The curvature of the energy in N for hard-core bosons on a graph of seven sites and twelve bonds

The bonds ⟨ij⟩ are 1–2, 2–3, 2–4, 2–5, 2–6, 3–4, 3–5, 3–6, 4–5, 4–6, 5–6, 6–7. N bosons, at most one to a site, have H = Σ [V nᵢnⱼ − t(bᵢ†bⱼ + bⱼ†bᵢ)]. With E(N) the lowest eigenvalue, is G = E(N + 1) + E(N − 1) − 2E(N) positive?
  (a) N = 5; t = 2 on 3–4, 3–5, 4–5 and 1 elsewhere; V = −4 on 1–2, 2–6, 6–7 and 6 elsewhere
  (b) N = 5; t = 2; V = 1

Bounds are rounded outwards (lower ones down, upper ones up). Percentages come from the rounded numbers as printed.

(a) Take N = 4. No off-diagonal element is positive, so by Perron–Frobenius some ground state is nonnegative and has every symmetry. Up to the site permutations (3 4 5), (3 4) and (1 7)(2 6), the amplitudes (with their weights) are ψ₁ on 1111000 (6), ψ₂ on 1110010 (6), ψ₃ on 1110001 (6), ψ₄ on 1100011 (1), ψ₅ on 1011100 (2), ψ₆ on 1011010 (6), ψ₇ on 1011001 (3), ψ₈ on 0111100 (2), ψ₉ on 0111010 (3). The weight w counts the configurations that share an amplitude. H is symmetric for the squared norm Σ wψ², and ⟨H⟩ = Σ wψ(Hψ)/Σ wψ². On the amplitudes, H acts as
  (Hψ)₁ = 10ψ₁ − 2ψ₂ − ψ₅ − ψ₆
  (Hψ)₂ = −2ψ₁ − ψ₃ − 2ψ₆
  (Hψ)₃ = −ψ₂ − 3ψ₃ − ψ₄ − 2ψ₇
  (Hψ)₄ = −6ψ₃ − 12ψ₄
  (Hψ)₅ = −3ψ₁ + 18ψ₅ − 3ψ₆ − ψ₈
  (Hψ)₆ = −ψ₁ − 2ψ₂ − ψ₅ + 14ψ₆ − ψ₇ − ψ₉
  (Hψ)₇ = −4ψ₃ − 2ψ₆ + 2ψ₇
  (Hψ)₈ = −ψ₅ + 35ψ₈ − 3ψ₉
  (Hψ)₉ = −2ψ₆ − 2ψ₈ + 22ψ₉
For any positive ψ, the lowest level is a weighted average of the entry-by-entry ratios Hψ/ψ, as the overlap of ψ with that nonnegative ground state shows. So the least ratio is a lower bound (Barta), while ⟨H⟩ is an upper bound. ψ = (1, 1, 3, 26, 1, 1, 1, 1, 1) gives Hψ = (6, −7, −38, −330, 11, 8, −12, 31, 18), with ratios of about 6, −7, −12.67, −12.69, 11, 8, −12, 31, 18. The least gives E(4) ≥ −165/13 ≥ −12.6924, and ⟨H⟩ = (36 − 42 − 684 − 8580 + 22 + 48 − 36 + 62 + 54)/(6 + 6 + 54 + 676 + 2 + 6 + 3 + 2 + 3) = −4560/379 ≤ −12.0316.

Take N = 5. The amplitudes (with their weights) are ψ₁ on 1111100 (2), ψ₂ on 1111010 (6), ψ₃ on 1111001 (6), ψ₄ on 1110011 (3), ψ₅ on 1011110 (2), ψ₆ on 1011101 (1), ψ₇ on 0111110 (1). Now
  (Hψ)₁ = 32ψ₁ − 3ψ₂ − ψ₅
  (Hψ)₂ = −ψ₁ + 18ψ₂ − ψ₃ − ψ₅
  (Hψ)₃ = −ψ₂ + 9ψ₃ − 2ψ₄ − ψ₆
  (Hψ)₄ = −4ψ₃ − 4ψ₄
  (Hψ)₅ = −ψ₁ − 3ψ₂ + 36ψ₅ − ψ₆ − ψ₇
  (Hψ)₆ = −6ψ₃ − 2ψ₅ + 18ψ₆
  (Hψ)₇ = −2ψ₅ + 50ψ₇
ψ = (1, 1, 6, 39, 1, 2, 1) gives Hψ = (28, 10, −27, −180, 29, −2, 48), with ratios of about 28, 10, −4.5, −4.62, 29, −1, 48. The least gives E(5) ≥ −60/13 ≥ −4.6154, and ⟨H⟩ = (56 + 60 − 972 − 21060 + 58 − 4 + 48)/(2 + 6 + 216 + 4563 + 2 + 4 + 1) ≤ −4.5502.

Take N = 6. The amplitudes (with their weights) are ψ₁ on 1111110 (2), ψ₂ on 1111101 (2), ψ₃ on 1111011 (3). Now
  (Hψ)₁ = 46ψ₁ − ψ₂
  (Hψ)₂ = −ψ₁ + 31ψ₂ − 3ψ₃
  (Hψ)₃ = −2ψ₂ + 14ψ₃
ψ = (1, 7, 40) gives Hψ = (39, 96, 546), with ratios of about 39, 13.71, 13.65. The least gives E(6) ≥ 13.65, and ⟨H⟩ = (78 + 1344 + 65520)/(2 + 98 + 4800) ≤ 13.6617.

Hence G ≥ 13.65 − 12.6924 − 2·(−4.5502) = 10.058 and G ≤ 13.6617 − 12.0316 − 2·(−4.6154) = 10.8609, a range of 7.9% of the uncertified numerical value 10.193. So G > 0, and at any chemical potential μ strictly between 8.1422 and 18.2002, E − μN is lower at N = 5 than at 4 or 6.

(b) Take N = 4. Up to the site permutations (3 4 5), (3 4) and (1 7)(2 6), the amplitudes (with their weights) are ψ₁ on 1111000 (6), ψ₂ on 1110010 (6), ψ₃ on 1110001 (6), ψ₄ on 1100011 (1), ψ₅ on 1011100 (2), ψ₆ on 1011010 (6), ψ₇ on 1011001 (3), ψ₈ on 0111100 (2), ψ₉ on 0111010 (3). Now
  (Hψ)₁ = −4ψ₂ − 2ψ₅ − 2ψ₆
  (Hψ)₂ = −4ψ₁ − 2ψ₃ − 4ψ₆
  (Hψ)₃ = −2ψ₂ − 4ψ₃ − 2ψ₄ − 4ψ₇
  (Hψ)₄ = −12ψ₃ + 3ψ₄
  (Hψ)₅ = −6ψ₁ + 3ψ₅ − 6ψ₆ − 2ψ₈
  (Hψ)₆ = −2ψ₁ − 4ψ₂ − 2ψ₅ − ψ₆ − 2ψ₇ − 2ψ₉
  (Hψ)₇ = −8ψ₃ − 4ψ₆ − 3ψ₇
  (Hψ)₈ = −2ψ₅ + 4ψ₈ − 6ψ₉
  (Hψ)₉ = −4ψ₆ − 4ψ₈ + 2ψ₉
ψ = (10, 14, 27, 23, 12, 17, 33, 5, 7) gives Hψ = (−114, −162, −314, −255, −136, −197, −383, −46, −74), with ratios of about −11.4, −11.57, −11.63, −11.09, −11.33, −11.59, −11.61, −9.2, −10.57. The least gives E(4) ≥ −314/27 ≥ −11.6297, and ⟨H⟩ = (−6840 − 13608 − 50868 − 5865 − 3264 − 20094 − 37917 − 460 − 1554)/(600 + 1176 + 4374 + 529 + 288 + 1734 + 3267 + 50 + 147) ≤ −11.5470.

Take N = 5. The amplitudes (with their weights) are ψ₁ on 1111100 (2), ψ₂ on 1111010 (6), ψ₃ on 1111001 (6), ψ₄ on 1110011 (3), ψ₅ on 1011110 (2), ψ₆ on 1011101 (1), ψ₇ on 0111110 (1). Now
  (Hψ)₁ = 7ψ₁ − 6ψ₂ − 2ψ₅
  (Hψ)₂ = −2ψ₁ + 3ψ₂ − 2ψ₃ − 2ψ₅
  (Hψ)₃ = −2ψ₂ − 2ψ₃ − 4ψ₄ − 2ψ₆
  (Hψ)₄ = −8ψ₃ + ψ₄
  (Hψ)₅ = −2ψ₁ − 6ψ₂ + 6ψ₅ − 2ψ₆ − 2ψ₇
  (Hψ)₆ = −12ψ₃ − 4ψ₅ + 3ψ₆
  (Hψ)₇ = −4ψ₅ + 10ψ₇
ψ = (5, 8, 28, 24, 9, 33, 2) gives Hψ = (−31, −60, −234, −200, −74, −273, −16), with ratios of about −6.2, −7.5, −8.36, −8.33, −8.22, −8.27, −8. The least gives E(5) ≥ −117/14 ≥ −8.3572, and ⟨H⟩ = (−310 − 2880 − 39312 − 14400 − 1332 − 9009 − 32)/(50 + 384 + 4704 + 1728 + 162 + 1089 + 4) ≤ −8.2840.

Take N = 6. The amplitudes (with their weights) are ψ₁ on 1111110 (2), ψ₂ on 1111101 (2), ψ₃ on 1111011 (3). Now
  (Hψ)₁ = 11ψ₁ − 2ψ₂
  (Hψ)₂ = −2ψ₁ + 5ψ₂ − 6ψ₃
  (Hψ)₃ = −4ψ₂ + 4ψ₃
ψ = (7, 39, 34) gives Hψ = (−1, −23, −20), with ratios of about −0.14, −0.59, −0.59. The least gives E(6) ≥ −23/39 ≥ −0.5898, and ⟨H⟩ = (−14 − 1794 − 2040)/(98 + 3042 + 3468) = −481/826 ≤ −0.5823.

Hence G ≥ −0.5898 − 11.6297 − 2·(−8.284) = 4.3485 and G ≤ −0.5823 − 11.547 − 2·(−8.3572) = 4.5851, a range of 5.3% of the numerical value 4.447. So G > 0, and at any chemical potential μ strictly between 3.3457 and 7.6942, E − μN is lower at N = 5 than at 4 or 6.